The order of the levels of the exponential-cosine screened Coulomb potential

In the continuum in three dimensions, H = −½∇² + V(r) in atomic units, with V(r) = −e^(−0.005r) cos(0.005r)/r. A level's label starts with its number of radial nodes plus ℓ + 1. In what order do the lowest levels come, and how short a proof does each step have?

Bounds are rounded outwards (lower ones down, upper ones up), and each staircase's heights away from the curve that it bounds, sometimes with an extra margin. Gaps between levels come from the printed numbers.

At a fixed energy ε, w = √r times the radial function obeys w″ = Qw in the variable ln r, with Q = (ℓ + ½)² + 2r²(V − ε). By Sturm's theorem its zeros count the sector's levels below ε, and raising Q can only remove zeros. So a staircase above Q can prove that one level is below ε, and a staircase below Q that the next is above. The table lists consecutive levels from a validated integration, with the running number of states, not counting spin. It then gives the gap to the next level, between the middles of their intervals and relative to the lower one's binding energy, a separating ε, and the fewest steps found for the two staircases, with at most 60 each and round radii.

level | E between | states | gap | ε | steps
1s | −0.4951 and −0.4950 | 1 | 76% | −0.23 | 5 + 4
2s | −0.12000172 and −0.12000171 | 2 | 0.00041% | – | none found
2p | −0.12000123 and −0.12000122 | 5 | 58% | −0.09 | 7 + 6
3s | −0.05056383 and −0.05056382 | 6 | 0.0021% | – | none found
3p | −0.05056277 and −0.05056276 | 9 | 0.0042% | – | none found
3d | −0.05056064 and −0.05056063 | 14 | 48% | −0.043 | 8 + 7
4s | −0.02627513 and −0.02627512 | 15 | 0.0069% | – | none found
4p | −0.02627332 and −0.02627331 | 18 | 0.014% | – | none found
4d | −0.02626969 and −0.02626968 | 23 | – | – | –

On a step of height ±k², let a be k times its length in ln r. Then y = w′/w becomes k(y + k tanh a)/(k + y tanh a) for +k², and k(y − k tan a)/(k + y tan a) for −k². A finite first step starts w at y = k, and the last step adds a zero if it's entered with y < −k. A wall is an infinitely high step, which starts w at zero or ends the count. Each row gives the radius where a step ends, its height (proved in interval arithmetic), a, the new y and the zeros so far. The proof itself uses unrounded a and y.

For 1s < −0.23, Q = 0.25 + 0.46r² − 2r cos(0.005r)e^(−0.005r), and a staircase above Q must give at least one zero:
r | height | a | y | zeros
0.38 | 0.26 | – | 0.5099 | 0
0.91 | −0.44 | 0.5793 | 0.05058 | 0
3.3 | −1.18 | 1.399 | −4.905 | 0
6.3 | 6.31 | 1.624 | 3.199 | 1
∞ | wall | – | – | 1

For 2s > −0.23, Q = 0.25 + 0.46r² − 2r cos(0.005r)e^(−0.005r), and a staircase below Q must give at most one zero:
r | height | a | y | zeros
0.105 | 0.04 | – | 0.2000 | 0
0.44 | −0.54 | 1.053 | −0.7375 | 0
5.2 | −1.88 | 3.386 | −1.247 | 1
∞ | 2.55 | – | k ≈ 1.597 | 1

For 2p < −0.09, Q = 2.25 + 0.18r² − 2r cos(0.005r)e^(−0.005r), and a staircase above Q must give at least one zero:
r | height | a | y | zeros
1.25 | 2.26 | – | 1.503 | 0
2.2 | 0.05 | 0.1264 | 0.8299 | 0
3.3 | −1.23 | 0.4497 | 0.2164 | 0
7.2 | −2.28 | 1.178 | −2.547 | 0
9.4 | 0.24 | 0.1306 | −7.647 | 0
15 | 15 | 1.810 | 4.563 | 1
∞ | wall | – | – | 1

For 3s > −0.09, Q = 0.25 + 0.18r² − 2r cos(0.005r)e^(−0.005r), and a staircase below Q must give at most two zeros:
r | height | a | y | zeros
0.09 | 0.07 | – | 0.2646 | 0
0.245 | −0.23 | 0.4803 | 0.01144 | 0
0.48 | −0.67 | 0.5505 | −0.4868 | 0
0.92 | −1.43 | 0.7780 | −2.780 | 0
11 | −5.02 | 5.559 | −0.3815 | 2
∞ | 1.23 | – | k ≈ 1.109 | 2

For 3d < −0.043, Q = 6.25 + 0.086r² − 2r cos(0.005r)e^(−0.005r), and a staircase above Q must give at least one zero:
r | height | a | y | zeros
3.4 | 6.26 | – | 2.502 | 0
5.4 | 0.56 | 0.3462 | 1.302 | 0
7.3 | −1.75 | 0.3988 | 0.5262 | 0
13.5 | −3.23 | 1.105 | −1.927 | 0
16.5 | −0.61 | 0.1567 | −3.360 | 0
20.5 | 5.59 | 0.5132 | −6.825 | 0
31 | 36.44 | 2.496 | 7.539 | 1
∞ | wall | – | – | 1

For 4s > −0.043, Q = 0.25 + 0.086r² − 2r cos(0.005r)e^(−0.005r), and a staircase below Q must give at most three zeros:
r | height | a | y | zeros
0.073 | 0.1 | – | 0.3162 | 0
0.27 | −0.3 | 0.7164 | −0.1069 | 0
0.68 | −1.1 | 0.9688 | −1.918 | 0
2.8 | −4.6 | 3.035 | −1.542 | 1
18 | −10.2 | 5.943 | −0.3510 | 3
23 | −4.7 | 0.5314 | −1.796 | 3
∞ | 5 | – | k ≈ 2.236 | 3